Onsager's bound for 8 line charges in an anisotropic harmonic trap

8 classical line charges (or point vortices) move in a plane, each of charge q = 1. A pair at distance r has the energy −qq′ ln r, and the trap gives each particle (x² + 2y²)/2. Enclose the lowest energy E₀.

Bounds are rounded outwards (lower ones down, upper ones up). Gaps come from the printed bounds.

Onsager's idea is to smear each charge over a disc of radius a. By Newton's theorem that can only lower the repulsions, and it adds the self-energy q²(1/8 − ½ ln a). The result is a charged fluid, whose energy is convex in its density, so it can't lie below the fluid's equilibrium.

The fluid. A uniform ellipse with charge Q = 8 and semi-axes X, Y has the inner field 2Q(x/X, y/Y)/(X + Y). To cancel the trap it needs X(X + Y) = 16 and Y(X + Y) = 8. So (X + Y)² = 24, X = 3.266 and Y = 1.633. Its energy is Q²[3/8 − ½ ln((X + Y)/2)] = 64[3/8 − ¼ ln(6)] = −4.6682.

Smearing also raises a particle's trap energy by (3/8)qa². The two costs are least at a² = (2/3)q, when the disc has the fluid's density, and then total q²(3/8 − ½ ln a). So a = 0.8165, and with the unrounded a each particle costs 0.476366. Subtracting 3.8109 gives E₀ ≥ −8.4791.

The best of 300 numerical descents gives −8.4791 ≤ E₀ ≤ −8.4052. Smearing adds 1.333 to each of its second moments Σqx², which the table compares with the fluid's.
axis | fluid's edge | farthest particle | fluid's moment | crystal's | smeared crystal's
x | 3.27 | 2.56 | 21.33 | 20.46 | 21.79
y | 1.63 | 0.80 | 5.333 | 3.770 | 5.103

Overlapping discs account for 15.5% of the gap (uncertified, from unrounded values): 11 pairs within 1.63, the closest at 1.36. The rest is the smeared crystal's energy above the fluid's. Relative to Σq² = 8, the gap is 0.92%. Other shapes, each at its best size, do no better:
smearing | lower bound | gap
hollow rings | −8.866 | 5.8%
Gaussian clouds | −8.634 | 2.9%